Which operators carry a lower bound: the π electrons of the vinoxy radical with its C1–H5 bond stretched to 2.35 Å

The vinoxy radical (C₂H₃O, SMILES [CH2]C=O, with its heavy atoms numbered from the left), with its C1–H5 bond stretched from 1.07 to 2.35 Å. Bond lengths in Å: C1–C2 1.41; C2–O 1.23. We keep 3 electrons in 3 localized ROHF/cc-pVDZ orbitals of the doublet, and freeze the other 20. Filled in the mean field: 1 = π(C2–O). Half filled: 2 = p(C1). Empty: 3 = π*(C1–C2–O).

Let a_p and b_p remove an up and a down electron from orbital p, and E_pq = a_p†a_q + b_p†b_q. Then H = Σ h_pq E_pq + ½ Σ (pq|rs) (E_pq E_rs − δ_qr E_ps) is defined by these rounded integrals, with h_pq = h_qp and (pq|rs) = (qp|rs) = (rs|pq). Any others are set to zero. That can drop small repulsion integrals, apart from their mean field, which we add to h. With that and the rounding, this H is only a model of the active space. Energies are in millihartree.
h11 = −1382, h22 = −996, h33 = −912, h12 = 32, h13 = −31, h23 = 120
(11|11) = 555, (11|22) = 308, (11|33) = 485, (22|22) = 493, (22|33) = 360, (33|33) = 519
(12|12) = 53, (13|13) = 127, (23|23) = 69
(11|12) = −79, (11|13) = 58, (11|23) = −90, (22|12) = 47, (22|13) = −5, (22|23) = 73, (33|12) = −18, (33|13) = −34, (33|23) = −54
(12|13) = −60, (12|23) = 43, (13|23) = −17

E₀ is the lowest energy of this finite-basis H for N↑ = 2 up and N↓ = 1 down electrons. Write u_p = a_p†a_p and d_p = b_p†b_p for the occupations. ⟨H⟩ is linear in the moments, the expectation values of normal-ordered products, which make up the reduced density matrices (RDMs). As H is real, we can take the state to be real, so that a product and its adjoint have the same moment. Minimizing ⟨H⟩ over all values of the moments that meet a chosen set of necessary conditions is a semidefinite program, and gives a lower bound (the variational 2-RDM method, or bootstrap).

The N-representability conditions that we impose are:
- Sum rules: ⟨(N↑ − 2)X⟩ = ⟨(N↓ − 1)X⟩ = 0, where X is 1, a_p†a_q or b_p†b_q.
- Box bounds: a product of occupations has a moment between 0 and 1, and any other moment is within ±0.5.
- ⟨A†A⟩ ≥ 0 for each single operator A that is a product of one or two creators or annihilators.
- The square O†O has ⟨O†O⟩ ≥ 0 for every real combination O of the operators in a chosen basis, so that their moment matrix ⟨A†B⟩ is positive semidefinite. It has a block for each way of changing N↑ and N↓: a†a (with b†b and 1), a†b, b†a, aa, ba, bb, a†a†, a†b†, b†b†, a, b, a† and b†. Complete blocks give the P (pair), Q (hole pair) and G (particle–hole) conditions.

This H is small enough to diagonalize, so we do that first. To make a trial state, we take the main kets of the exact lowest state, and optimize and round their amplitudes. This trial state, which we don't normalize, gives an upper bound. In its kets, pq creates the singlet pair a_p†b_q† + a_q†b_p†, pp creates a_p†b_p†, and a lone p creates a_p†.
ψ = 100|11 2⟩ − 15|33 2⟩ + 13|23 1⟩ − 10|22 1⟩ − 8|22 3⟩ + 4|13 2⟩
Its energy is U ≈ −2673.618, and its correlation energy, counted from its first ket, is 32. The orbitals hold 1.91, 1.02 and 0.07 electrons. By the gap we mean U minus the lower bound, and by a gain or loss a rise or fall of the lower bound. We also use E₀ to judge our progress and decide when to stop.

We start with all 79 operators in the basis. The bound is then −2673.783, and the gap is 0.165. Adding the T1 and T2 conditions as well, ⟨O†O + OO†⟩ ≥ 0 for every cubic O, would leave 0.165. The question is which of our operators the bound needs, if we let the gap grow to a limit of about 15. Choices are made before rounding, and ties or very near ties are broken arbitrarily. Gains, losses and computed bounds follow from the rounded gaps, so a very small gain or loss shows as zero. Moments, matrix entries, weights and other diagnostics are each rounded from unrounded values, so they can disagree in the last digits, or show as zero when small. Numbers are computed in floating point unless they are called proved. Proved bounds are rounded outwards, and the windows between them come from the printed numbers, as do percentages. By the minimizer we mean the optimal moments, taken near their analytic centre if they aren't unique.

Leaving aside the smallest blocks:
block | operators | gap without it | gap with no other block
a†a | 19 | 0.165 | 4.44
a†b | 9 | 0.165 | 0.165
b†a | 9 | 0.165 | 766
ba | 9 | 0.165 | 191.7
a†b† | 9 | 0.165 | 163.0

The dual solution is a certificate: it writes ⟨H⟩ as the bound plus nonnegative terms, such as weighted squares. A term's slack is its value in ψ, so the slacks add up to the gap and show where the bound, or ψ, falls short. In a tight certificate, an operator's square can therefore have a large weight only if the operator nearly annihilates ψ. A certificate's split into squares isn't unique, so squares that we quote in different places can come from different splits.

These are some of the certificate's main squares:
weight | operator | slack
418 | a1†b3 + 0.15 a3†b3 − 0.14 a3†b1 − 0.09 a1†b1 + … | 0.01
325 | a1†b2 − 0.21 a2†b2 + 0.17 a3†b2 + 0.16 a1†b1 + … | <0.0001
192 | a1†b1† − 0.15 a2†b1† + 0.14 a3†b3† + 0.14 a3†b1† + … | 0.002
155 | b3a3 + 0.15 b1a1 + 0.14 b2a2 − 0.11 b3a1 + … | 0.03
71 | a1†a3 + 0.3 b1†b3 + 0.15 b3†b1 − 0.11 b1†b2 + … | 0.004
55 | u1 − 0.78 d2 + 0.51 u3 − 0.63 + … | 0.01
27 | d1 + 0.79 u3 + 0.38 d2 − 0.98 + … | 0.002
To see why a1†b3 and a3†b1 go together, note that a1†b3|33 2⟩ = −a3†b1|11 2⟩. These kets have amplitudes −15 and 100 in ψ, so they cancel in a1†b3 − 0.15 a3†b1. Its square averages to 0 in ψ, against 0.021 for a1†b3 alone.
Since a1†b2 puts an electron into the nearly full π(C2–O), it nearly annihilates ψ, and its square averages to only 0.0060 there.
Note that a1†b1†|33 2⟩ = a3†b3†|11 2⟩. These kets have amplitudes −15 and 100 in ψ, so they cancel in a1†b1† + 0.15 a3†b3†. Its square averages to 0.0062 in ψ, against 0.027 for a1†b1† alone.

We first remove the whole of blocks a†b, b†a, aa, ba, bb, a†a†, b†b†, a, b, a† and b†, which leaves a gap of 0.222. We then try removing each operator in turn, and drop u2 and d3, which add little. That leaves a gap of 0.222. From here we remove one operator at a time. Removing an operator is like adding an infinite ε to its diagonal entry in the moment matrix. As ε grows, the bound falls at the rate Z, the operator's diagonal entry in the certificate's Gram matrix. But Z shrinks as other operators take over, at first over the range r = −Z/(dZ/dε). So Zr is a rough guide to the loss. It is usually too low, and far too low if the others can't take over fully. One extra solve gives Z and r for every operator, from the interior-point solver's Hessian on the central path at a barrier weight of gap/200. The first time, we try every removal by solving again. After that we try the four with the least Zr, five at random, and those that lost least when last tried. We take the one that loses least, and the tables show it with a random sample of the others that we tried.

Next we remove d1, which leaves a gap of 0.244.

With 25 operators left, the gap is 0.244. We try 9 removals, and show 6.
operator | Z | r | Zr | loss
a2†a1 | 4.9 | 0.0042 | 0.021 | 0.031
a1†b1† | 281 | 0.0010 | 0.28 | 73.8
a1†b3† | 25 | 0.0020 | 0.050 | 0.210
a2†b3† | 12 | 0.0029 | 0.035 | 0.076
a3†b1† | 155 | 0.00061 | 0.095 | 83.8
a3†b3† | 5.3 | 0.021 | 0.11 | 2.310
We remove a2†a1, which moves an electron from π(C2–O) to p(C1).
The new minimizer has ⟨u2a1†a3⟩ = 0.053 (0.058 in ψ; coefficient −96 in ⟨H⟩, counting every term with this moment) and ⟨a2†b3†b2a3⟩ = 0.0136 (0.0110 in ψ; coefficient 138 in ⟨H⟩). For A = a2†a3, B = a2†a1, C = b2†b3 and D = b2†b1,
⟨A†A⟩ = ⟨u3⟩ − ⟨u2u3⟩ = 0.01523
⟨A†B⟩ = ⟨a1†a3⟩ − ⟨u2a1†a3⟩ = 0, ⟨B†B⟩ = ⟨u1⟩ − ⟨u1u2⟩ = 0.0152
⟨A†C⟩ = ⟨a2†b3†b2a3⟩ = 0.01357, ⟨B†C⟩ = ⟨a1†b2†b3a2⟩ = −0.01437, ⟨C†C⟩ = ⟨d3⟩ − ⟨d2d3⟩ = 0.0276
⟨A†D⟩ = ⟨a2†b1†b2a3⟩ = −0.1150, ⟨B†D⟩ = ⟨a1†b2†b1a2⟩ = 0.0044, ⟨C†D⟩ = ⟨b1†b3⟩ − ⟨d2b1†b3⟩ = −0.0900, ⟨D†D⟩ = ⟨d1⟩ − ⟨d1d2⟩ = 0.941
So O = A − 0.5B − 0.5C + 0.08D has ⟨O†O⟩ = −0.00035, against 0.00019 in ψ.

With 24 operators left, the gap is 0.275. We try 10 removals, and show 7.
operator | Z | r | Zr | loss
a1†a2 | 31 | 0.013 | 0.40 | 0.687
a3†a1 | 4.4 | 0.10 | 0.44 | 3.08
a3†a2 | 0.29 | 0.025 | 0.007 | 0.048
b1†b2 | 19 | 0.00065 | 0.012 | 0.209
a1†b2† | 33 | 0.019 | 0.63 | 0.577
a1†b3† | 38 | 0.0055 | 0.21 | 0.293
a2†b3† | 15 | 0.0042 | 0.063 | 8.43
We remove a3†a2, which moves an electron from p(C1) to π*(C1–C2–O).
The new minimizer has ⟨b2†b3⟩ = −0.0226 (−0.0197 in ψ; coefficient 240 in ⟨H⟩). For A = b1†b3, B = b1†b2, C = a3†a2 and D = a3†a1,
⟨A†A⟩ = ⟨d3⟩ − ⟨d1d3⟩ = 0.0279
⟨A†B⟩ = ⟨b2†b3⟩ − ⟨d1b2†b3⟩ = −0.02258, ⟨B†B⟩ = ⟨d2⟩ − ⟨d1d2⟩ = 0.0315
⟨A†C⟩ = ⟨a2†b1†b3a3⟩ = 0.0044, ⟨B†C⟩ = ⟨a2†b1†b2a3⟩ = −0.1165, ⟨C†C⟩ = ⟨u2⟩ − ⟨u2u3⟩ = 0.96
⟨A†D⟩ = ⟨a1†b1†b3a3⟩ = −0.137, ⟨B†D⟩ = ⟨a1†b1†b2a3⟩ = 0.082, ⟨C†D⟩ = ⟨a1†a2⟩ − ⟨u3a1†a2⟩ = 0, ⟨D†D⟩ = ⟨u1⟩ − ⟨u1u3⟩ = 0.96
So O = A + 0.9B + 0.1C + 0.07D has ⟨O†O⟩ = −0.0019, against 0.00058 in ψ.

With 23 operators left, the gap is 0.323. We try 11 removals, and show 6.
operator | Z | r | Zr | loss
a1†a2 | 30 | 0.019 | 0.57 | 0.755
b1†b2 | 6.8 | 0.017 | 0.12 | 0.203
b2†b3 | 37 | 0.017 | 0.63 | 20.85
b3†b1 | 8.0 | 0.53 | 4.2 | 2.76
b3†b2 | 29 | 0.094 | 2.7 | 19.77
a1†b3† | 38 | 0.0061 | 0.23 | 0.649
We remove b1†b2, which moves an electron from p(C1) to π(C2–O).
The new minimizer has ⟨b2†b3⟩ = −0.025 (−0.020 in ψ; coefficient 240 in ⟨H⟩). For A = b1†b3, B = b1†b2, C = a3†a1 and D = u1,
⟨A†A⟩ = ⟨d3⟩ − ⟨d1d3⟩ = 0.02794
⟨A†B⟩ = ⟨b2†b3⟩ − ⟨d1b2†b3⟩ = −0.0250, ⟨B†B⟩ = ⟨d2⟩ − ⟨d1d2⟩ = 0.0319
⟨A†C⟩ = ⟨a1†b1†b3a3⟩ = −0.1378, ⟨B†C⟩ = ⟨a1†b1†b2a3⟩ = 0.080, ⟨C†C⟩ = ⟨u1⟩ − ⟨u1u3⟩ = 0.956
⟨A†D⟩ = ⟨u1b1†b3⟩ = −0.0849, ⟨B†D⟩ = ⟨u1b1†b2⟩ = 0.094, ⟨C†D⟩ = 0, ⟨D†D⟩ = ⟨u1⟩ = 0.97
So O = A + 0.3B + 0.12C + 0.06D has ⟨O†O⟩ = −0.0010, against 0.0018 in ψ.

With 22 operators left, the gap is 0.526. We try 10 removals, and show 5.
operator | Z | r | Zr | loss
u1 | 145 | 0.015 | 2.2 | 2.030
a1†a2 | 28 | 0.021 | 0.59 | 0.789
b2†b1 | 4.3 | 0.46 | 2.0 | 2.458
a2†b2† | 51 | 0.0094 | 0.48 | 60.2
a3†b1† | 175 | 0.077 | 13 | 172.2
We remove a1†a2, which moves an electron from p(C1) to π(C2–O). That makes a1†b1† matter more: its loss rises from 121.2 to 215.8.

With 21 operators left, the gap is 1.315. We try 8 removals, and show 7.
operator | Z | r | Zr | loss
1 | 78 | 0.014 | 1.1 | 1.72
u1 | 70 | 0.015 | 1.1 | 1.478
b2†b1 | 4.0 | 0.47 | 1.9 | 2.54
a1†b1† | 378 | 0.016 | 6.0 | 215.8
a1†b2† | 82 | 0.057 | 4.7 | 161.4
a1†b3† | 94 | 0.011 | 1.0 | 103.5
a3†b3† | 8.0 | 0.35 | 2.8 | 8.33
We remove u1, which counts the up electrons in π(C2–O).

With 20 operators left, the gap is 2.793. We try 10 removals, and show 9.
operator | Z | r | Zr | loss
1 | 2.0 | 1.0 | 2.0 | 2.27
a1†a3 | 98 | 0.012 | 1.2 | 3.49
a2†a3 | 140 | 0.10 | 14 | 70.3
a3†a1 | 5.6 | 0.52 | 2.9 | 3.55
u3 | 26 | 0.071 | 1.8 | 11.77
b1†b3 | 213 | 0.042 | 8.9 | 3.55
b2†b1 | 3.6 | 0.48 | 1.7 | 3.10
b3†b1 | 3.6 | 0.34 | 1.2 | 3.20
a3†b2† | 8.7 | 1.1 | 10 | 15.40
We remove the constant.
The new minimizer has ⟨b1†b3⟩ = −0.123 (−0.090 in ψ; coefficient −62 in ⟨H⟩), ⟨a1†b1†b3a3⟩ = −0.152 (−0.141 in ψ; coefficient 254 in ⟨H⟩), ⟨d3⟩ = 0.0259 (0.0287 in ψ), ⟨u1⟩ = 0.97, ⟨u1u3⟩ = 0.03, ⟨d1d3⟩ = 0 and ⟨a1†a3⟩ = 0.05. For O = b1†b3 + 0.2 a3†a1 + 0.1,
⟨O†O⟩ = [⟨d3⟩ − ⟨d1d3⟩] + 0.04[⟨u1⟩ − ⟨u1u3⟩] + 0.01 + 0.4⟨a1†b1†b3a3⟩ + 0.2⟨b1†b3⟩ + 0.04⟨a1†a3⟩ = 0.0259 + 0.0376 + 0.0100 − 0.0608 − 0.0246 + 0.0020 = −0.0099, against 0.0049 in ψ.

With 19 operators left, the gap is 5.06. We try 9 removals, and show 6.
operator | Z | r | Zr | loss
a1†a3 | 113 | 0.016 | 1.8 | 3.39
a3†a1 | 3.8 | 0.32 | 1.2 | 1.33
b1†b3 | 112 | 0.015 | 1.7 | 1.45
b3†b1 | 5.2 | 0.38 | 2.0 | 2.88
a1†b2† | 113 | 0.094 | 11 | 238.5
a2†b2† | 178 | 0.15 | 27 | 184.6
We remove a3†a1, which moves an electron from π(C2–O) to π*(C1–C2–O). That makes a3†b3† matter more: its loss rises from 16.83 to 44.6.
The new minimizer has ⟨a1†b1†b3a3⟩ = −0.168 (−0.141 in ψ; coefficient 254 in ⟨H⟩), ⟨d3⟩ = 0.019 (0.029 in ψ), ⟨u1⟩ = 0.96, ⟨u1u3⟩ = 0.03 and ⟨d1d3⟩ = 0. For O = b1†b3 + 0.2 a3†a1,
⟨O†O⟩ = [⟨d3⟩ − ⟨d1d3⟩] + 0.04[⟨u1⟩ − ⟨u1u3⟩] + 0.4⟨a1†b1†b3a3⟩ = 0.0190 + 0.0372 − 0.0672 = −0.0110, against 0.011 in ψ.

With 18 operators left, the gap is 6.39. We try 8 removals, and show 7.
operator | Z | r | Zr | loss
a1†a3 | 125 | 0.014 | 1.8 | 5.37
u3 | 22 | 0.087 | 1.9 | 10.16
b1†b3 | 7.6 | 0.026 | 0.20 | 0.35
b3†b1 | 5.5 | 0.28 | 1.5 | 3.00
b3†b2 | 27 | 0.31 | 8.4 | 22.80
a1†b1† | 567 | 0.070 | 40 | 359
a2†b2† | 170 | 0.10 | 17 | 187.8
We remove b1†b3, which moves an electron from π*(C1–C2–O) to π(C2–O).
The new minimizer has ⟨u1u3⟩ = 0.032 (0.016 in ψ) and ⟨a1†b1†b3a3⟩ = −0.169 (−0.141 in ψ; coefficient 254 in ⟨H⟩). For A = a1†a3, B = b1†b3, C = b3†b1 and D = b2†b1,
⟨A†A⟩ = ⟨u3⟩ − ⟨u1u3⟩ = 0.03724
⟨A†B⟩ = ⟨a1†b3†b1a3⟩ = −0.0064, ⟨B†B⟩ = ⟨d3⟩ − ⟨d1d3⟩ = 0.0192
⟨A†C⟩ = ⟨a1†b1†b3a3⟩ = −0.1687, ⟨B†C⟩ = 0, ⟨C†C⟩ = ⟨d1⟩ − ⟨d1d3⟩ = 0.918
⟨A†D⟩ = ⟨a1†b1†b2a3⟩ = 0.0682, ⟨B†D⟩ = 0, ⟨C†D⟩ = −⟨d1b2†b3⟩ = 0, ⟨D†D⟩ = ⟨d1⟩ − ⟨d1d2⟩ = 0.92
So O = A + 0.3B + 0.18C − 0.07D has ⟨O†O⟩ = −0.00090, against 0.0031 in ψ.

With 17 operators left, the gap is 6.74. We try 8 removals, and show 7.
operator | Z | r | Zr | loss
u3 | 25 | 0.088 | 2.2 | 10.85
b2†b1 | 4.3 | 0.60 | 2.6 | 6.15
b3†b1 | 4.9 | 0.25 | 1.2 | 2.74
a1†b1† | 575 | 0.064 | 37 | 371
a2†b1† | 161 | 0.15 | 24 | 265.4
a3†b2† | 10 | 1.8 | 18 | 21.05
a3†b3† | 21 | 0.93 | 20 | 47.4
We remove b3†b1, which moves an electron from π(C2–O) to π*(C1–C2–O). That makes a3†b3† matter more: its loss rises from 47.4 to 124.3.
The new minimizer has ⟨a1†b2†b3a3⟩ = 0.03 (−0.01 in ψ; coefficient −34 in ⟨H⟩) and ⟨a1†b1†b3a3⟩ = −0.18 (−0.14 in ψ; coefficient 254 in ⟨H⟩). For A = a1†a3, B = b3†b2 and C = b3†b1,
⟨A†A⟩ = ⟨u3⟩ − ⟨u1u3⟩ = 0.040
⟨A†B⟩ = ⟨a1†b2†b3a3⟩ = 0.032, ⟨B†B⟩ = ⟨d2⟩ − ⟨d2d3⟩ = 0.08
⟨A†C⟩ = ⟨a1†b1†b3a3⟩ = −0.18, ⟨B†C⟩ = ⟨b1†b2⟩ − ⟨d3b1†b2⟩ = 0.15, ⟨C†C⟩ = ⟨d1⟩ − ⟨d1d3⟩ = 0.90
So O = A − 0.7B + 0.3C has ⟨O†O⟩ = −0.056, against 0.023 in ψ.

With 16 operators left, the gap is 9.48. We try 8 removals, and show 6.
operator | Z | r | Zr | loss
a1†a3 | 33 | 0.062 | 2.0 | 3.71
a2†a3 | 167 | 0.14 | 23 | 68.0
a2†b1† | 151 | 0.16 | 24 | 282.2
a2†b2† | 158 | 0.11 | 17 | 201.0
a2†b3† | 29 | 0.23 | 6.7 | 130.7
a3†b1† | 199 | 0.34 | 68 | 388
We remove a1†a3, which moves an electron from π*(C1–C2–O) to π(C2–O).
The new minimizer has ⟨a1†b2†b3a3⟩ = 0.13 (−0.01 in ψ; coefficient −34 in ⟨H⟩), ⟨a1†b3†b2a3⟩ = 0.08 (−0.01 in ψ; coefficient −34 in ⟨H⟩), ⟨u3⟩ = 0.07, ⟨d2⟩ = 0.08, ⟨d3⟩ = 0.02, ⟨u1u3⟩ = 0.03 and ⟨d2d3⟩ = 0. For O = a1†a3 − 0.7 b2†b3 − 0.7 b3†b2,
⟨O†O⟩ = [⟨u3⟩ − ⟨u1u3⟩] + 0.49[⟨d3⟩ − ⟨d2d3⟩] + 0.49[⟨d2⟩ − ⟨d2d3⟩] − 1.4⟨a1†b3†b2a3⟩ − 1.4⟨a1†b2†b3a3⟩ = 0.04 + 0.01 + 0.04 − 0.11 − 0.18 = −0.20, against 0.087 in ψ.

Every removal that we try now would take the gap past our limit, so we stop. A check of all the removals shows that the cheapest, of b2†b1, would raise it to 15.70. We end with these 15 operators, for which the bound is −2686.81 and the gap is 13.19:
Complete blocks: a†b†
Block a†a: a2†a3, u3, b2†b1, d2, b2†b3, b3†b2

Losses don't add. Two operators that can stand in for each other lose more together than the sum, and two that need each other lose less. We try a random 40 of the 93 pairs that share an orbital or a block. These are the three that lose most relative to the sum, the two that lose least, and two more at random:
A | B | without A | without B | without both
a2†a3 | d2 | 70.8 | 110.3 | 148.2
a2†a3 | b3†b2 | 70.8 | 23.3 | 71.4
a2†a3 | a2†b2† | 70.8 | 284.9 | 495
a2†a3 | a2†b3† | 70.8 | 144.5 | 353
u3 | a1†b3† | 10.84 | 417 | 426
d2 | a3†b2† | 110.3 | 134.9 | 342
a2†b2† | a3†b2† | 284.9 | 134.9 | 410

For comparison, a greedy search upwards from an empty basis picks these, with the gap after each: a1†b1†, a1†b3†, a2†b1† and a3†b1† → 1375; a1†b2†, a2†b2† and a3†b2† → 705; a3†b3† → 472; a2†b3† → 163.0; a2†b2, a3†b2 and a3†b3 → 24.99; a2†b3 → 9.18; a3†b1 → 6.98; a1†b3 → 0.600.

For a proof in whole numbers, we take the conditions that we chose, and leave out operators or split blocks wherever that loses little. We then search for whole numbers near their sum-of-squares certificate for 2⟨H⟩, by lattice reduction and simulated annealing, having found nothing good enough for ⟨H⟩. Each Gram matrix Z below is given by its lower triangle. It is positive semidefinite, since in Gaussian elimination every pivot is positive, and so Σ Z_AB ⟨A†B⟩ ≥ 0.

a2†a3: 352
b2†b3: 122 238
d2: 198 174 180
u3: −131 −110 −118 80
b3†b2: 148 66 92 −60 65
b2†b1: 30 15 18 −12 13 3
Pivots: 352, 196, 12, 2.3, 1.5, 0.07

a1†b1†: 1322
a1†b3†: 155 445
a1†b2†: −116 −274 436
a3†b1†: 176 254 −120 432
a2†b1†: −139 −120 106 −100 370
a2†b2†: 106 86 113 86 136 348
a3†b3†: 254 −8 −34 −29 −34 −10 63
a2†b3†: −120 −17 86 −34 29 52 −28 37
a3†b2†: −120 −34 50 18 56 28 −32 16 26
Pivots: 1322, 427, 267, 276, 324, 155, 0.20, 1.0, 0.03

Sum rules: (N↑ − 2)(−1165 + 146 u1 − 4 a1†a2 − 192 a1†a3 + 364 u2 − 120 a2†a3 + 570 u3 + 538 d1 − 84 b1†b2 − 78 b1†b3 + 930 d2 + 188 b2†b3 + 975 d3) + (N↓ − 1)(433 − 750 u1 − 38 a1†a2 − 120 a1†a3 − 292 u2 − 160 a2†a3 − 403 d1 − 4 b1†b2 − 162 b1†b3 − 224 d2 − 120 b2†b3 − 44 d3)
Subtract the averages of all these from 2⟨H⟩. For example, these coefficients of 2⟨H⟩ split as follows:
⟨u1b1†b2⟩: −316 = −232 (a†b†) − 84 (sum rules)
⟨u1b1†b3⟩: 232 = 310 (a†b†) − 78 (sum rules)
⟨a1†b1†b3a3⟩: 508 = 508 (a†b†)
⟨u2b1†b2⟩: 188 = 272 (a†b†) − 84 (sum rules)
⟨a2†b1†b2a3⟩: 172 = 60 (a†a) + 112 (a†b†)
The remainder is −5376 + 300⟨u1d3⟩ + 1140⟨d1d2⟩ + 1163⟨d1d3⟩ + 1153⟨d2d3⟩, which by the box bounds is at least −5376.
So E₀ ≥ −5376/2. The computed bound was −2686.81, so this shorter proof gives up 1.19.

With the trial state, we have proved −2688.00 ≤ E₀ ≤ −2673.61, a window of 14.39, or 45% of ψ's correlation energy. Our earlier diagonalization gave E₀ ≈ −2673.78, so the lower bound is off by 14.22 and the upper by 0.17.